Raising a lower bound a few operators at a time: 7 electrons in 6 orbitals of the radical O[C](O)O

The radical CH₃O₃ (SMILES O[C](O)O, with its heavy atoms numbered from the left). Bond lengths in Å: O1–C, C–O3 1.38. We keep 7 electrons in 6 localized ROHF/6-31G orbitals of the doublet, and freeze the other 26. Filled in the mean field: 1 = σ(O1–C), 2 = σ(C–O3), 3 = sp(O3). Half filled: 4 = sp(C). Empty: 5 = σ*(O1–C), 6 = σ*(C–O3).

Let a_p and b_p remove an up and a down electron from orbital p, and E_pq = a_p†a_q + b_p†b_q. Then H = Σ h_pq E_pq + ½ Σ (pq|rs) (E_pq E_rs − δ_qr E_ps) is defined by these rounded integrals, with h_pq = h_qp and (pq|rs) = (qp|rs) = (rs|pq). Any others are set to zero. That can drop small repulsion integrals, apart from their mean field, which we add to h. With that and the rounding, this H is only a model of the active space. Energies are in millihartree.
h11 = −3580, h22 = −4179, h33 = −3641, h44 = −2774, h55 = −2546, h66 = −2967, h12 = −106, h13 = −7, h14 = −6, h15 = 233, h16 = −98, h23 = −283, h24 = 80, h25 = 46, h26 = 133, h34 = 15, h35 = −45, h36 = 147, h45 = −33, h46 = −114, h56 = 122
(11|11) = 814, (11|22) = 377, (11|33) = 268, (11|44) = 455, (11|55) = 696, (11|66) = 429, (22|22) = 814, (22|33) = 585, (22|44) = 455, (22|55) = 431, (22|66) = 697, (33|33) = 885, (33|44) = 314, (33|55) = 293, (33|66) = 523, (44|44) = 591, (44|55) = 486, (44|66) = 486, (55|55) = 669, (55|66) = 481, (66|66) = 669
(14|14) = 27, (15|15) = 174, (16|16) = 18, (23|23) = 36, (24|24) = 27, (25|25) = 18, (26|26) = 174, (36|36) = 36, (45|45) = 38, (46|46) = 38, (56|56) = 32
(11|13) = −13, (11|14) = −33, (11|15) = 73, (11|16) = −14, (11|25) = −37, (11|26) = 80, (11|35) = −12, (11|36) = −25, (11|45) = −56, (11|46) = −31, (11|56) = −18, (22|15) = −81, (22|16) = 35, (22|23) = 33, (22|24) = −33, (22|25) = 12, (22|26) = −73, (22|35) = 12, (22|36) = −52, (22|45) = 33, (22|46) = 56, (22|56) = −19, (33|15) = −33, (33|16) = 28, (33|23) = 32, (33|24) = −43, (33|26) = −162, (33|35) = 46, (33|36) = 14, (33|45) = 20, (33|46) = 52, (33|56) = −25, (44|14) = 39, (44|15) = −78, (44|24) = 39, (44|26) = 78, (44|34) = −15, (44|36) = −32, (44|56) = 23, (55|14) = −21, (55|15) = 13, (55|25) = −24, (55|26) = 92, (55|35) = −12, (55|36) = −31, (55|45) = −25, (55|46) = −24, (66|15) = −93, (66|16) = 21, (66|23) = 14, (66|24) = −21, (66|26) = −13, (66|36) = −43, (66|45) = 26, (66|46) = 25
(12|15) = −15, (12|26) = 13, (14|15) = −37, (15|26) = −32, (15|45) = −28, (16|56) = −19, (23|26) = −24, (23|36) = −26, (24|26) = 37, (25|56) = 19, (26|35) = −18, (26|46) = −28

E₀ is the lowest energy of this finite-basis H for 7 electrons with total spin 1/2. ⟨H⟩ is linear in the moments γ_pq = ⟨E_pq⟩ and Γ(pq|rs) = ⟨E_pq E_rs⟩ − δ_qr γ_ps, the spin-free one- and two-electron reduced density matrices (RDMs). As H is real, we can take the state to be real, with γ_pq = γ_qp and Γ(pq|rs) = Γ(rs|pq) = Γ(qp|sr). Minimizing ⟨H⟩ over all values of the moments that meet a chosen set of necessary conditions is a semidefinite program, and gives a lower bound (the variational 2-RDM method, or bootstrap).

Our operators are the excitations E_pq, the triplet excitations M_pq = √6 b_p†a_q, the singlet pairs S_pq = b_q a_p + b_p a_q, the triplet pairs T_pq = √6 a_q a_p, the hole pairs S† and T†, and c_p = √2 a_p and c†. The square roots only clear fractions. Averaging a state over all directions of its spin leaves γ and Γ unchanged, so we always do so, for trial states too. Then γ and Γ determine the averages of our operators' products. Normal ordering gives
⟨E_pq†E_rs⟩ = δ_pr γ_qs + Γ(qp|rs)
⟨M_pq†M_rs⟩ = 3δ_pr γ_qs − Γ(qp|rs) − 2Γ(qs|rp)
⟨S_pq†S_rs⟩ = Γ(pr|qs) + Γ(ps|qr)
⟨T_pq†T_rs⟩ = Γ(pr|qs) − Γ(ps|qr)
For holes, add 2δ_pq w_rs + 2δ_rs w_pq − δ_ps w_rq − δ_rq w_ps to each Γ(pq|rs), where w = δ − γ.

The N-representability conditions that we impose are:
- Sum rules, two for the number of electrons and one for the total spin: Σ γ_pp = 7, Σ_r Γ(pq|rr) = 6γ_pq and Σ Γ(pq|qp) = −12.
- Box bounds: 0 ≤ γ_pp ≤ 2, 0 ≤ Γ(pp|qq) ≤ 4, and any other γ is within ±1 and Γ within ±2.
- ⟨A†A⟩ ≥ 0 for each single operator A above.
- The square O†O has ⟨O†O⟩ ≥ 0 for every real combination O of the operators in a chosen basis, so that their moment matrix ⟨A†B⟩ is positive semidefinite. It has a block for each type of operator, and the constant 1 counts as type E. Complete blocks give the P (S, T), Q (S†, T†) and G (E, M) conditions.

This H is small enough to diagonalize, so we do that first. To make a trial state, we take the main kets of the exact lowest state, and optimize and round their amplitudes. This trial state, which we don't normalize, gives an upper bound. In its kets, pq creates the singlet pair a_p†b_q† + a_q†b_p†, pp creates a_p†b_p†, and a lone p creates a_p†.
ψ = 200|11 22 33 4⟩ − 16|11 33 66 4⟩ − 15|22 33 55 4⟩ + 4|11 33 44 6⟩ − 4|11 33 66 2⟩ − 4|22 33 44 5⟩ − 4|22 33 55 1⟩ − 3|11 22 66 4⟩ − 2|11 22 33 6⟩ − 2|11 23 66 4⟩ + 2|15 26 33 4⟩ + |11 26 33 4⟩ + |11 26 35 4⟩ − |11 33 55 4⟩ − |12 33 55 4⟩ − |12 33 66 4⟩ − |22 33 66 4⟩ + |33 55 66 4⟩
Its energy is U ≈ −15851.161, and its correlation energy, counted from its first ket, is 32. The orbitals hold 1.99, 1.99, 2.00, 1.00, 0.01 and 0.02 electrons, each rounded separately. By the gap we mean U minus the lower bound, and by a gain or loss a rise or fall of the lower bound. We also solve with complete blocks beforehand, and use that bound and E₀ to judge our progress and decide when to stop.

We start from the 99 operators that come nearest to annihilating ψ, and add 9 by a quick search that, after each solve, takes the candidate with the highest estimated gain per operator. That gives this basis:
Block E: all but the constant, E11, E22, E33, E41, E42, E43, E44, E52, E53, E54, E61, E63 and E64
Block M: all but M41, M42, M43, M44, M52, M53, M54, M61, M62, M63 and M64
Block S: all but S12, S13, S14, S23, S33 and S34
Block S†: all but S45†, S46† and S56†
Block T: all but T12, T13, T14, T23 and T34
Block T†: all but T45†, T46† and T56†
Block c: c5, c6
Block c†: c1†, c2†, c3†
The bound is then −15866.92.

At each step we look for single operators or small groups that would rule out the current minimizer, and shortlist them, mainly by cheap estimates that use ψ. We try each candidate by solving again, and keep the one that raises the bound most per operator. Those that we show or work through are picked afterwards: the winner, and a sample that favours large gains and violations. Choices are made before rounding, and ties or very near ties are broken arbitrarily. Gains, losses and computed bounds follow from the rounded gaps, so a very small gain or loss shows as zero. Moments, matrix entries, weights and other diagnostics are each rounded from unrounded values, so they can disagree in the last digits, or show as zero when small. Numbers are computed in floating point unless they are called proved. Proved bounds are rounded outwards, and the windows between them come from the printed numbers, as do percentages. By the minimizer we mean the optimal moments, taken near their analytic centre if they aren't unique.

The dual solution is a certificate: it writes ⟨H⟩ as the bound plus nonnegative terms, such as weighted squares. A term's slack is its value in ψ, so the slacks add up to the gap and show where the bound, or ψ, falls short. In a tight certificate, an operator's square can therefore have a large weight only if the operator nearly annihilates ψ. A certificate's split into squares isn't unique, so squares that we quote in different places can come from different splits. If a square averages to −v at the minimizer, forcing it up to zero should raise the bound by about kv²/2, where k is its stiffness. A new operator often gains more than that, since it allows other squares too. One extra solve gives the stiffness of every square: 1/k = gᵀ(∇²Φ)⁻¹g, where g is the gradient of that average with respect to the independent moments, and Φ = −μ Σ log det is the interior-point solver's barrier, summed over the blocks and scalar inequalities, at the central path's point with μ = gap/200.

Step 1. The gap is 15.76. We try 30 candidates, and show 9.
Slack in each block or other part of the certificate, leaving out any that rounds to zero: E 5.7, M 2.7, S 4.4, S† 1.9, T 0.1, T† 1.0.
Terms with most slack, taking at most one from each block: the square of E26 − 0.65 E35 − 0.56 E15 + 0.55 E24 + … with weight 149 has 3.2; the square of S46 + 0.7 S66 + 0.31 S55 + 0.23 S44 + … with weight 64 has 2.0.
The off-diagonal moments that lower the minimizer's energy most, relative to ψ, are γ24 = −0.08 (0.00 in ψ; coefficient 160 in ⟨H⟩, counting every term with this moment), γ36 = −0.04 (0.00 in ψ; coefficient 294 in ⟨H⟩), Γ(26|33) = 0.05 (0.02 in ψ; coefficient −324 in ⟨H⟩) and Γ(11|45) = 0.07 (0.00 in ψ; coefficient −112 in ⟨H⟩).
add | lowest eigenvector of the enlarged matrix | eigenvalue −v | eigenvector's square in ψ | k | kv²/2 | gain
E22 | 0.7 E24 + 0.4 E36 − 0.3 E45 + 0.05 E22 + … | −0.010 | 0.022 | 900 | 0.05 | 0.28
E54 | 0.7 E15 − 0.6 E24 + 0.3 E16 − 0.09 E54 + … | −0.0088 | 0.021 | 2200 | 0.09 | 0.26
E63 | 0.6 E15 + 0.5 E36 − 0.5 E26 + 0.06 E63 + … | −0.0051 | 0.011 | 48 | <0.01 | 0.16
M41 | 0.6 M15 − 0.5 M25 − 0.4 M21 + 0.1 M41 + … | −0.035 | 0.042 | 11 | 0.01 | 0.73
M42 | 0.6 M22 + 0.6 M26 − 0.3 M16 − 0.2 M42 + … | −0.053 | 0.075 | 2.5 | <0.01 | 0.61
S14 | 0.9 S55 + 0.3 S56 − 0.3 S66 − 0.1 S14 + … | −0.020 | 0.013 | 25 | 0.01 | 0.69
S45† | 0.7 S11† − 0.4 S12† − 0.3 S24† − 0.2 S45† + … | −0.045 | 0.034 | 52 | 0.05 | 1.76
S46† | 0.8 S22† + 0.3 S46† − 0.3 S26† + 0.3 S24† + … | −0.077 | 0.052 | 1.5 | <0.01 | 3.97
T46† | 0.9 T26† − 0.3 T34† − 0.3 T23† − 0.09 T46† + … | −0.022 | 0.024 | 5.5 | <0.01 | 0.12
We keep S46†, which puts a singlet pair into sp(C) and σ*(C–O3). The new certificate has S46† in the square of S22† − 0.2 S26† + 0.08 S66† + 0.08 S46† + …, with weight 202, and its cross terms with S46† supply 61 of the coefficient 74 of Γ(24|26) in ⟨H⟩.

Step 2. The gap is 11.79. We try 29 candidates, and show 13.
Slack by part: E 3.9, M 2.5, S 2.4, S† 2.2, T 0.1, T† 0.7.
Terms with most slack: the square of E26 − 0.74 E35 − 0.62 E15 − 0.18 E46 + … with weight 155 has 2.1; the square of M14 − M11 − 0.97 M15 + 0.62 M45 + … with weight 36 has 1.4.
(a) The minimizer has Γ(26|35) = 0.14 (0.02 in ψ; coefficient −36 in ⟨H⟩). For A = E26, B = E62 and C = E53,
⟨A†A⟩ = γ66 + Γ(26|62) = 0.0193
⟨A†B⟩ = Γ(26|26) = −0.166, ⟨B†B⟩ = γ22 + Γ(26|62) = 1.98
⟨A†C⟩ = Γ(26|35) = 0.139, ⟨B†C⟩ = Γ(26|53) = −0.01, ⟨C†C⟩ = γ33 + Γ(35|53) = 1.98
So O = A + 0.1B − 0.07C has ⟨O†O⟩ = −0.0037, against 0.010 in ψ.
Adding E53 would give the enlarged matrix the lowest eigenvalue −0.012, whose eigenvector's square has stiffness 330, which suggests a gain of 0.02. It gains 1.40.
(b) The minimizer has Γ(14|15) = 0.08 (0.02 in ψ; coefficient −74 in ⟨H⟩) and γ45 = 0.06 (0.00 in ψ; coefficient −66 in ⟨H⟩). For A = S11†, B = S44†, C = S45† and D = S55†,
⟨A†A⟩ = 4 − 4γ11 + 2Γ(11|11) = 0.028
⟨A†B⟩ = 2Γ(14|14) = 0.000, ⟨B†B⟩ = 4 − 4γ44 + 2Γ(44|44) = 0.005
⟨A†C⟩ = 2Γ(14|15) = 0.158, ⟨B†C⟩ = −2γ45 + 2Γ(44|45) = −0.11, ⟨C†C⟩ = 2 − γ44 − γ55 + Γ(44|55) + Γ(45|54) = 0.99
⟨A†D⟩ = 2Γ(15|15) = −0.32, ⟨B†D⟩ = 2Γ(45|45) = 0.00, ⟨C†D⟩ = −2γ45 + 2Γ(45|55) = −0.12, ⟨D†D⟩ = 4 − 4γ55 + 2Γ(55|55) = 3.94
So O = A − 0.7B − 0.2C + 0.1D has ⟨O†O⟩ = −0.044, against 0.030 in ψ.
Adding S45† would give eigenvalue −0.040 and stiffness 110, so we expect 0.09. It gains 1.54.
Gains from other candidates: the constant → 0.39; E22 → 0.38; E33 → 0.43; E41, E53 and E64 → 2.70; E44 → 0.38; E54 → 0.30; M61 → 0.07; S12 → 0.11; S14 → 0.77; S23 → 0.25; S33 → 0.43.
We keep S45†, which puts a singlet pair into sp(C) and σ*(O1–C). The new certificate has S45† in the square of S11† − 0.12 S16† + 0.1 S35† − 0.08 S45† + …, with weight 135, and its cross terms with S45† supply −42 of the coefficient −74 of Γ(14|15) in ⟨H⟩.

Step 3. The gap is 10.25. We try 29 candidates, and show 9.
(a) The minimizer has Γ(11|45) = 0.08 (0.00 in ψ; coefficient −112 in ⟨H⟩) and Γ(14|51) = −0.04 (0.00 in ψ; coefficient −74 in ⟨H⟩). For A = T15, B = T45, C = T16 and D = T14,
⟨A†A⟩ = Γ(11|55) − Γ(15|51) = 0.0057
⟨A†B⟩ = Γ(14|55) − Γ(15|54) = 0.0129, ⟨B†B⟩ = Γ(44|55) − Γ(45|54) = 0.038
⟨A†C⟩ = Γ(11|56) − Γ(15|61) = 0.0061, ⟨B†C⟩ = Γ(14|65) − Γ(15|64) = 0.002, ⟨C†C⟩ = Γ(11|66) − Γ(16|61) = 0.05
⟨A†D⟩ = Γ(11|45) − Γ(14|51) = 0.120, ⟨B†D⟩ = Γ(14|45) − Γ(15|44) = 0.10, ⟨C†D⟩ = Γ(11|46) − Γ(14|61) = −0.04, ⟨D†D⟩ = Γ(11|44) − Γ(14|41) = 2.97
So O = A − 0.2B − 0.1C − 0.03D has ⟨O†O⟩ = −0.0021, against 0.0036 in ψ.
Adding T14 would give eigenvalue −0.0028 and stiffness 5300, so we expect 0.02. It gains 0.08.
(b) The minimizer has Γ(15|45) = 0.076 (0.02 in ψ; coefficient −56 in ⟨H⟩), Γ(11|11) = 1.98, Γ(11|14) = −0.01, Γ(11|44) = 1.99, Γ(14|41) = −0.98, Γ(15|15) = −0.165 and Γ(55|55) = 0.014. For O = S55 + 0.1 S11 − 0.1 S14,
⟨O†O⟩ = 2Γ(55|55) + 0.02Γ(11|11) + 0.01[Γ(11|44) + Γ(14|41)] + 0.4Γ(15|15) − 0.4Γ(15|45) − 0.04Γ(11|14) = 0.0280 + 0.0396 + 0.0101 − 0.0660 − 0.0304 + 0.0004 = −0.0183, against 0.0065 in ψ.
Adding S14 would give eigenvalue −0.032 and stiffness 870, so we expect 0.45. It gains 1.55.
Gains from other candidates: E22 → 0.36; E33 → 0.41; E53 → 1.31; E64 → 0.33; M54 → 0.91; M62 and M63 → 0.47; M63 → 0.06.
We keep S14, which takes a singlet pair from σ(O1–C) and sp(C). The new certificate has S14 in the square of S55 + 0.33 S15 + 0.18 S26 − 0.07 S14 + …, with weight 145, and its cross terms with S14 supply −42 of the coefficient −56 of Γ(15|45) in ⟨H⟩.

Step 4. The gap is 8.70. We try 29 candidates, and show 10.
Terms with most slack: the square of E15 + 0.95 E35 − 0.87 E26 − 0.18 E62 + … with weight 118 has 1.8; the square of S33† + 0.62 S11† − 0.56 S24† + 0.27 S14† + … with weight 61 has 0.7.
(a) The minimizer has Γ(26|35) = 0.12 (0.02 in ψ; coefficient −36 in ⟨H⟩) and Γ(22|55) = 0.032 (0.025 in ψ). For A = M25, B = M36 and C = M63,
⟨A†A⟩ = 3γ55 − 2Γ(22|55) − Γ(25|52) = 0.007
⟨A†B⟩ = −2Γ(23|65) − Γ(25|63) = −0.002, ⟨B†B⟩ = 3γ66 − 2Γ(33|66) − Γ(36|63) = 0.017
⟨A†C⟩ = −Γ(25|36) − 2Γ(26|35) = −0.25, ⟨B†C⟩ = −3Γ(36|36) = 0.23, ⟨C†C⟩ = 3γ33 − 2Γ(33|66) − Γ(36|63) = 5.93
So O = A − 0.5B + 0.06C has ⟨O†O⟩ = −0.0092, against 0.015 in ψ.
Adding M63 would give eigenvalue −0.012 and stiffness 3.1, so we expect less than 0.01. It gains 0.04. The new minimizer satisfies this square mainly by moving Γ(25|36) from 0 to −0.27.
(b) The minimizer has Γ(26|35) = 0.12 (0.02 in ψ; coefficient −36 in ⟨H⟩) and Γ(15|26) = 0.09 (0.04 in ψ; coefficient −64 in ⟨H⟩). For A = E26, B = E62, C = E53 and D = E51,
⟨A†A⟩ = γ66 + Γ(26|62) = 0.0178
⟨A†B⟩ = Γ(26|26) = −0.164, ⟨B†B⟩ = γ22 + Γ(26|62) = 1.98
⟨A†C⟩ = Γ(26|35) = 0.124, ⟨B†C⟩ = Γ(26|53) = −0.01, ⟨C†C⟩ = γ33 + Γ(35|53) = 1.98
⟨A†D⟩ = Γ(15|26) = 0.087, ⟨B†D⟩ = Γ(15|62) = −0.01, ⟨C†D⟩ = γ13 + Γ(15|53) = 0.00, ⟨D†D⟩ = γ11 + Γ(15|51) = 1.98
So O = A + 0.1B − 0.06C − 0.04D has ⟨O†O⟩ = −0.0065, against 0.0078 in ψ.
Adding E53 would give eigenvalue −0.0085 and stiffness 290, so we expect 0.01. It gains 1.12.
Gains from other candidates: E42, E53 and E64 → 2.16; E61 → 0.03; M54 → 0.17; M62 → 0.17; S12 → 0.03; S33 → 0.46; T12, T13 and T14 → 0.03; T56† → 0.12.
We keep E53, which moves an electron from sp(O3) to σ*(O1–C).

Step 5. The gap is 7.58. We try 29 candidates.
As a check, we then solve for each operator not yet in block E, with these gains: the constant → 0.32; E11 → 0.28; E22 → 0.30; E33 → 0.34; E41 → 0.37; E42 → 0.52; E43 → 0.04; E44 → 0.34; E52 → 0.04; E54 → 0.20; E61 → 0.02; E63 → 0.36; E64 → 0.58.
And for each not yet in block M: M41 → 0.04; M42 → 0.05; M43 → 0.00; M44 → 0.11; M52 → 0.03; M53 → 0.02; M54 → 0.11; M61 → 0.03; M62 → 0.14; M63 → 0.12; M64 → 0.04.
And for each not yet in block S: S12 → 0.04; S13 → 0.02; S23 → 0.31; S33 → 0.53; S34 → 0.03.
And for each not yet in block S†: S56† → 0.09.
And for each not yet in block T: T12 → 0.01; T13 → 0.00; T14 → 0.01; T23 → 0.01; T34 → 0.01.
And for each not yet in block T†: T45† → 0.03; T46† → 0.02; T56† → 0.09.
The best of these is also the best of our candidates. We keep E64, which moves an electron from sp(C) to σ*(C–O3).

Step 6. The gap is 7.00. We try 31 candidates, and show 13.
Slack by part: E 2.0, M 0.9, S 1.5, S† 1.8, T 0.4, T† 0.4.
(a) The minimizer has Γ(22|46) = −0.043 (−0.020 in ψ; coefficient 112 in ⟨H⟩) and Γ(46|64) = −0.018 (−0.007 in ψ; coefficient 38 in ⟨H⟩). For A = E46, B = E11, C = E22 and D = E55,
⟨A†A⟩ = γ66 + Γ(46|64) = 0.0032
⟨A†B⟩ = Γ(11|46) = −0.0288, ⟨B†B⟩ = γ11 + Γ(11|11) = 3.966
⟨A†C⟩ = Γ(22|46) = −0.0435, ⟨B†C⟩ = Γ(11|22) = 3.9386, ⟨C†C⟩ = γ22 + Γ(22|22) = 3.959
⟨A†D⟩ = Γ(46|55) = −0.0012, ⟨B†D⟩ = Γ(11|55) = 0.001, ⟨C†D⟩ = Γ(22|55) = 0.025, ⟨D†D⟩ = γ55 + Γ(55|55) = 0.032
So O = A − 0.4B + 0.4C − 0.2D has ⟨O†O⟩ = −0.0030, against 0.011 in ψ.
Adding E11 and E22 would give eigenvalue −0.0093 and stiffness 12000, so we expect 0.52. They gain 1.24, and separately they gain 0.30 and 0.33.
(b) The minimizer has Γ(55|55) = 0.016 (0.012 in ψ) and Γ(25|56) = −0.004 (0.000 in ψ; coefficient 38 in ⟨H⟩). For A = M55, B = M26 and C = M62,
⟨A†A⟩ = 3γ55 − 3Γ(55|55) = 0.0031
⟨A†B⟩ = −2Γ(25|56) − Γ(26|55) = 0.0083, ⟨B†B⟩ = 3γ66 − 2Γ(22|66) − Γ(26|62) = 0.0521
⟨A†C⟩ = −2Γ(25|56) − Γ(26|55) = 0.008, ⟨B†C⟩ = −3Γ(26|26) = 0.500, ⟨C†C⟩ = 3γ22 − 2Γ(22|66) − Γ(26|62) = 5.93
So O = A − 0.6B + 0.05C has ⟨O†O⟩ = −0.0025, against 0.0038 in ψ.
Adding M62 would give eigenvalue −0.013 and stiffness 2.7, so we expect less than 0.01. It gains 0.18.
Gains from other candidates: E11 and E33 → 0.60; E22 → 0.33; E33 → 0.35; E41 → 0.33; E42 and E52 → 0.56; E44 → 0.34; M44 → 0.11; M62 and M63 → 0.34; S33 → 0.39; T14 → 0.01; T45† → 0.02.
We keep E11 and E22. The sum E11 + E55 counts the electrons in σ(O1–C) and σ*(O1–C) together, and that number fluctuates much less than its parts: its variance is 0.0012 in ψ, against 0.025 for E11 alone. The new certificate has E11 in the square of E66 − 0.96 E11 + 0.96 E22 − 0.87 E55 + …, with weight 49.

Step 7. The gap is 5.76. We try 29 candidates, and show 8.
Terms with most slack: the square of E26 − 0.44 E15 − 0.18 E35 − 0.11 E46 + … with weight 358 has 0.8; the square of S33† + 0.79 S11† − 0.15 S24† + 0.13 S15† + … with weight 112 has 0.5; the square of S55 + 0.66 S15 + 0.46 S26 − 0.35 S66 + … with weight 52 has 0.5.
add | eigenvector | −v | in ψ | k | kv²/2 | gain
E41 | 0.6 E45 + 0.5 E15 + 0.4 E26 − 0.08 E41 + … | −0.0059 | 0.011 | 210 | <0.01 | 0.41
E42 | 0.6 E46 + 0.5 E26 − 0.4 E45 + 0.07 E42 + … | −0.0050 | 0.0090 | 8400 | 0.11 | 0.51
E44 | 0.6 E44 + 0.3 E65 + 0.3 E56 − 0.3 E22 + … | −0.0090 | 0.0054 | 4400 | 0.18 | 0.42
E54 | 0.6 E26 + 0.5 E15 + 0.4 E14 − 0.08 E54 + … | −0.0055 | 0.0091 | 3300 | 0.05 | 0.44
M44 | 0.8 M15 + 0.3 M66 − 0.2 M45 + 0.04 M44 + … | −0.0040 | 0.010 | 6600 | 0.05 | 0.09
M44, M62, M63 | 0.6 M26 − 0.4 M35 − 0.4 M36 − 0.3 M55 + … | −0.015 | 0.011 | 1.0 | <0.01 | 0.33
M62 | 0.6 M26 − 0.5 M55 − 0.3 M35 − 0.06 M62 + … | −0.0075 | 0.0046 | 1.8 | <0.01 | 0.09
T12 | 0.9 T26 + 0.3 T15 − 0.2 T36 − 0.01 T12 + … | −0.00053 | 0.0038 | 17000 | <0.01 | 0.01
We keep E42, which moves an electron from σ(C–O3) to sp(C).

Step 8. The gap is 5.25. We try 29 candidates, and show 11.
(a) The minimizer has Γ(44|56) = −0.007 (0.000 in ψ; coefficient 46 in ⟨H⟩) and Γ(56|65) = −0.007 (0.000 in ψ; coefficient 32 in ⟨H⟩). For A = E44, B = E65, C = E22 and D = E66,
⟨A†A⟩ = γ44 + Γ(44|44) = 1.0046
⟨A†B⟩ = Γ(44|56) = −0.0068, ⟨B†B⟩ = γ55 + Γ(56|65) = 0.0099
⟨A†C⟩ = Γ(22|44) = 1.9867, ⟨B†C⟩ = Γ(22|56) = 0.0030, ⟨C†C⟩ = γ22 + Γ(22|22) = 3.963
⟨A†D⟩ = Γ(44|66) = 0.0181, ⟨B†D⟩ = γ56 + Γ(56|66) = 0.0013, ⟨C†D⟩ = Γ(22|66) = 0.006, ⟨D†D⟩ = γ66 + Γ(66|66) = 0.036
So O = A + 0.7B − 0.5C − 0.4D has ⟨O†O⟩ = −0.0052, against 0.0093 in ψ.
Adding E44 would give eigenvalue −0.0094 and stiffness 4300, so we expect 0.19. It gains 0.48.
(b) The minimizer has Γ(35|36) = −0.04 (0.00 in ψ; coefficient 0 in ⟨H⟩) and Γ(36|36) = −0.07 (−0.03 in ψ; coefficient 36 in ⟨H⟩). For A = S33†, B = S56† and C = S66†,
⟨A†A⟩ = 4 − 4γ33 + 2Γ(33|33) = 0.0049
⟨A†B⟩ = 2Γ(35|36) = −0.072, ⟨B†B⟩ = 2 − γ55 − γ66 + Γ(55|66) + Γ(56|65) = 1.97
⟨A†C⟩ = 2Γ(36|36) = −0.138, ⟨B†C⟩ = −2γ56 + 2Γ(56|66) = 0.00, ⟨C†C⟩ = 4 − 4γ66 + 2Γ(66|66) = 3.96
So O = A + 0.04B + 0.03C has ⟨O†O⟩ = −0.0024, against 0.0041 in ψ.
Adding S56† would give eigenvalue −0.0055 and stiffness 5.2, so we expect less than 0.01. It gains 0.06.
Gains from other candidates: E52 → 0.11; M44 → 0.10; M54 → 0.15; M61 → 0.03; M62 → 0.10; M64 → 0.05; S23 → 0.15; S33 → 0.26; T12 → 0.01.
We keep E44, which counts the electrons in sp(C). To see why E44 and E22 go together, note that E44|11 22 33 4⟩ = 0.5 E22|11 22 33 4⟩. So this ket of ψ is annihilated by E44 − 0.5 E22. Its square averages to 0.009 in ψ, against 1.0 for E44 alone. The new certificate has E44 in the square of E26 + 0.79 E44 − 0.72 E22 − 0.57 E66 + …, with weight 54.

Step 9. The gap is 4.77. We try 29 candidates, and show 12.
Slack by part: E 2.00, M 0.81, S 0.79, S† 1.02, T† 0.15.
(a) The minimizer has Γ(14|45) = 0.06 (0.00 in ψ; coefficient 0 in ⟨H⟩) and Γ(45|54) = −0.011 (−0.006 in ψ; coefficient 38 in ⟨H⟩). For A = E45, B = E15, C = E26 and D = E41,
⟨A†A⟩ = γ55 + Γ(45|54) = 0.0051
⟨A†B⟩ = Γ(15|54) = −0.0020, ⟨B†B⟩ = γ55 + Γ(15|51) = 0.0152
⟨A†C⟩ = Γ(26|54) = −0.0014, ⟨B†C⟩ = Γ(15|62) = −0.0106, ⟨C†C⟩ = γ66 + Γ(26|62) = 0.018
⟨A†D⟩ = γ15 + Γ(14|45) = 0.056, ⟨B†D⟩ = Γ(14|15) = 0.035, ⟨C†D⟩ = Γ(14|26) = 0.033, ⟨D†D⟩ = γ11 + Γ(14|41) = 1.00
So O = A + 0.6B + 0.5C − 0.1D has ⟨O†O⟩ = −0.0038, against 0.017 in ψ.
Adding E41 would give eigenvalue −0.0058 and stiffness 2600, so we expect 0.04. It gains 0.35.
(b) The minimizer has Γ(55|55) = 0.0156 (0.0121 in ψ) and Γ(25|56) = −0.0027 (0.0000 in ψ; coefficient 38 in ⟨H⟩). For A = M55, B = M26 and C = M62,
⟨A†A⟩ = 3γ55 − 3Γ(55|55) = 0.0022
⟨A†B⟩ = −2Γ(25|56) − Γ(26|55) = 0.0062, ⟨B†B⟩ = 3γ66 − 2Γ(22|66) − Γ(26|62) = 0.0463
⟨A†C⟩ = −2Γ(25|56) − Γ(26|55) = 0.006, ⟨B†C⟩ = −3Γ(26|26) = 0.489, ⟨C†C⟩ = 3γ22 − 2Γ(22|66) − Γ(26|62) = 5.94
So O = A − 0.7B + 0.06C has ⟨O†O⟩ = −0.0028, against 0.0043 in ψ.
Adding M62 would give eigenvalue −0.011 and stiffness 1.1, so we expect less than 0.01. It gains 0.13.
Gains from other candidates: E54 → 0.33; E63 → 0.31; M41 → 0.06; M44 → 0.09; M63 → 0.11; S23 and S33 → 0.30; S33 → 0.16; T12, T13 and T14 → 0.00; T12, T14 and T23 → 0.00; T56† → 0.06.
We keep E41, which moves an electron from σ(O1–C) to sp(C).

Step 10. The gap is 4.42. We try 30 candidates.
Off the diagonal, the energy is lowered most by Γ(11|45) = 0.04 (0.00 in ψ; coefficient −112 in ⟨H⟩), Γ(11|25) = 0.05 (0.00 in ψ; coefficient −74 in ⟨H⟩), γ15 = −0.007 (0.000 in ψ; coefficient 466 in ⟨H⟩) and Γ(16|22) = −0.04 (0.00 in ψ; coefficient 70 in ⟨H⟩).
As a check, we then solve for each operator not yet in block E, with these gains: the constant → 0.15; E33 → 0.15; E43 → 0.05; E52 → 0.13; E54 → 0.45; E61 → 0.08; E63 → 0.30.
And for each not yet in block M: M41 → 0.03; M42 → 0.01; M43 → 0.00; M44 → 0.06; M52 → 0.04; M53 → 0.00; M54 → 0.09; M61 → 0.03; M62 → 0.11; M63 → 0.11; M64 → 0.03.
And for each not yet in block S: S12 → 0.02; S13 → 0.00; S23 → 0.08; S33 → 0.15; S34 → 0.03.
And for each not yet in block S†: S56† → 0.06.
And for each not yet in block T†: T45† → 0.01; T46† → 0.02; T56† → 0.07.
The same check in block T gives only gains that round to zero.
The best of these is also the best of our candidates. We keep E54, which moves an electron from sp(C) to σ*(O1–C).

Step 11. The gap is 3.97. We try 28 candidates, and show 14.
Terms with most slack: the square of E45 − 0.94 E46 − 0.58 E44 + 0.46 E32 + … with weight 16 has 0.6; the square of S33† + 0.85 S11† − 0.33 S23† + 0.19 S22† + … with weight 116 has 0.38; the square of M22 + 0.49 M66 − 0.15 M23 + 0.13 M32 + … with weight 141 has 0.25.
(a) The minimizer has Γ(25|56) = −0.0033 (0.0000 in ψ; coefficient 38 in ⟨H⟩) and Γ(55|55) = 0.0146 (0.0121 in ψ). For A = M55, B = M26 and C = M62,
⟨A†A⟩ = 3γ55 − 3Γ(55|55) = 0.0035
⟨A†B⟩ = −2Γ(25|56) − Γ(26|55) = 0.0072, ⟨B†B⟩ = 3γ66 − 2Γ(22|66) − Γ(26|62) = 0.0458
⟨A†C⟩ = −2Γ(25|56) − Γ(26|55) = 0.007, ⟨B†C⟩ = −3Γ(26|26) = 0.487, ⟨C†C⟩ = 3γ22 − 2Γ(22|66) − Γ(26|62) = 5.94
So O = A − 0.8B + 0.07C has ⟨O†O⟩ = −0.0032, against 0.0049 in ψ.
Adding M62 would give eigenvalue −0.013 and stiffness 1.4, so we expect less than 0.01. It gains 0.11.
(b) The minimizer has Γ(35|36) = −0.034 (0.000 in ψ; coefficient 0 in ⟨H⟩) and Γ(36|36) = −0.058 (−0.030 in ψ; coefficient 36 in ⟨H⟩). For A = E35, B = E36, C = E63 and D = E62,
⟨A†A⟩ = γ55 + Γ(35|53) = 0.0015
⟨A†B⟩ = γ56 + Γ(35|63) = 0.0004, ⟨B†B⟩ = γ66 + Γ(36|63) = 0.0022
⟨A†C⟩ = Γ(35|36) = −0.034, ⟨B†C⟩ = Γ(36|36) = −0.058, ⟨C†C⟩ = γ33 + Γ(36|63) = 1.98
⟨A†D⟩ = Γ(26|35) = 0.043, ⟨B†D⟩ = Γ(26|36) = 0.031, ⟨C†D⟩ = γ23 + Γ(26|63) = 0.00, ⟨D†D⟩ = γ22 + Γ(26|62) = 1.98
So O = A + B + 0.05C − 0.04D has ⟨O†O⟩ = −0.0025, against 0.0033 in ψ.
Adding E63 would give eigenvalue −0.0029 and stiffness 610, so we expect less than 0.01. It gains 0.26.
Gains from other candidates: E33 → 0.13; E43 → 0.05; E52 and E61 → 0.17; E61 → 0.09; M42 → 0.01; M42, M62 and M63 → 0.26; M44 → 0.06; S12 → 0.02; S23 → 0.07; S33 → 0.15; T12 → 0.01; T12 and T14 → 0.01.
We keep E63, which moves an electron from sp(O3) to σ*(C–O3).

In tables, O combines the new operators, and perhaps some already in the basis, so that its square has a negative average at the minimizer.

Steps 12 to 17, showing only what we keep:
step | gap | add | O | ⟨O†O⟩ | in ψ | gain
12 | 3.71 | 1 | (no short one found with round coefficients and a sizeable violation) | – | – | 0.16
13 | 3.55 | S33 | S66 + 0.08 S22 − 0.06 S24 + 0.02 S33 + 0.01 S11 | −0.0015 | 0.0017 | 0.12
14 | 3.43 | E52 | E16 + 0.5 E14 − 0.2 E56 + 0.04 E52 − 0.02 E54 + 0.01 E22 | −0.00075 | 0.0049 | 0.10
15 | 3.33 | M62 | M26 − M55 − 0.8 M35 − 0.1 M62 | −0.0078 | 0.0082 | 0.11
16 | 3.22 | M44 | M15 − 0.7 M26 + 0.7 M66 − 0.08 M51 + 0.06 M44 + 0.05 M62 | −0.0045 | 0.016 | 0.10
17 | 3.12 | M63 | M36 + 0.4 M35 + 0.3 M55 − 0.02 M63 + 0.01 M62 | −0.0012 | 0.00056 | 0.08

With 18 operators added, the bound is −15854.20 and the gap is 3.04. We stop here, because little is left to gain in this way.

To judge what completing one block would gain, we can add up kv²/2 over the negative eigenvectors that it would have at the last minimizer:
block | lowest eigenvalue | Σ kv²/2 | gain
E | −0.00089 | 0.02 | 0.09
M | −0.0062 | 0.13 | 0.41
S | −0.0014 | 0.06 | 0.08
S† | −0.00053 | 0.02 | 0.04
T | 0.0010 | 0 | 0.00
T† | −0.0016 | 0.04 | 0.06
Completing every block, which gives all of P, Q and G, would leave a gap of 2.503. Adding the T1 and T2 conditions as well, ⟨O†O + OO†⟩ ≥ 0 for every cubic O, would leave 0.478.

To see which of the first 16 choices still matter, we take each out of the final basis in turn:
operators | gain when added | loss if removed now
S46† | 3.97 | 0.66
S45† | 1.54 | 0.67
S14 | 1.55 | 0.21
E53 | 1.12 | 0.79
E64 | 0.58 | 0.65
E11, E22 | 1.24 | 1.21
E42 | 0.51 | 0.54
E44 | 0.48 | 0.29
E41 | 0.35 | 0.38
E54 | 0.45 | 0.38
E63 | 0.26 | 0.25
1 | 0.16 | 0.15
S33 | 0.12 | 0.07
E52 | 0.10 | 0.09
M62 | 0.11 | 0.15
M44 | 0.10 | 0.11

A cheaper search takes the candidate with the highest score per operator at each step, without trying the others. Let −v be the lowest eigenvalue that the candidate's block would have at the minimizer, and s the average in ψ of that eigenvector's square. To offset the factors √6, we divide the violations in blocks M, T and T† by 3 before comparing them. From the same start, each score picks up to 13 operators, and stops sooner if it finds no candidate that fits. These are its picks, and the gap after each:
By the violation v: S46† → 11.79; S45† → 10.25; S14 → 8.70; S56† → 8.62; E53 → 7.49; E64 → 6.89; S33 → 6.51; E41 → 6.17; E54 → 5.87; E44 → 5.47; E11 → 5.26; E22 → 4.33; E42 → 3.77.
By the relative violation v/(v + s): S14 → 15.07; S46† → 11.02; M62 → 10.93; S45† → 8.53; T56† → 8.17; S23 → 7.87; S33 → 7.44; M63 → 7.29; E53 → 6.37; M52 → 6.31; E41 → 5.88; E52 → 5.84; M54 → 5.76.
By their product v²/(v + s): S46† → 11.79; S45† → 10.25; S14 → 8.70; S23 → 8.48; E63 → 8.34; E53 → 6.96; E42 → 6.41; E11 and E22 → 5.25; E44 → 5.09; E64 → 4.40; E41 → 4.06; M62 → 3.95.
By the estimate kv²/2, capped at gap × v/(v + s): E54 → 15.50; S45† → 13.02; E33 → 12.54; the constant → 11.88; E11 → 11.10; S33 → 10.63; E22 → 10.19; E53 → 9.53; E42 → 6.23; M54 → 6.12; M42 → 6.02; S12 → 5.97; E52 → 5.89.
The search above left 3.55 after 13 operators.

The sum-of-squares certificate for the conditions that we chose, rounded to rational numbers and verified in exact arithmetic, proves E₀ ≥ −15854.20. These are some of its main squares:
weight | operator | slack
553 | E26 + 0.27 E55 + 0.27 E11 − 0.89 + … | 0.20
443 | E15 + 0.2 E31 + 0.18 E35 − 0.1 E66 + … | 0.21
197 | S11† + 0.26 S15† − 0.21 S13† − 0.21 S35† + … | 0.17
184 | E11 + 0.96 E55 + 0.44 E44 − 2.07 + … | 0.22
165 | S22† − 0.17 S26† − 0.08 S24† + 0.08 S66† + … | 0.14
83 | S55 + 0.29 S15 − 0.15 S45 + 0.12 S26 + … | 0.12
The sum E11 + E55 counts the electrons in σ(O1–C) and σ*(O1–C) together, and that number fluctuates much less than its parts: its variance is 0.0012 in ψ, against 0.025 for E55 alone.
Since E15 puts an electron into the nearly full σ(O1–C), it nearly annihilates ψ, and its square averages to only 0.013 there.
Since S11† puts an electron into the nearly full σ(O1–C), it nearly annihilates ψ, and its square averages to only 0.024 there.

With the trial state, we have proved −15854.20 ≤ E₀ ≤ −15851.16, a window of 3.04, or 10% of ψ's correlation energy. Our earlier diagonalization gave E₀ ≈ −15851.54, so the lower bound is off by 2.66 and the upper by 0.38.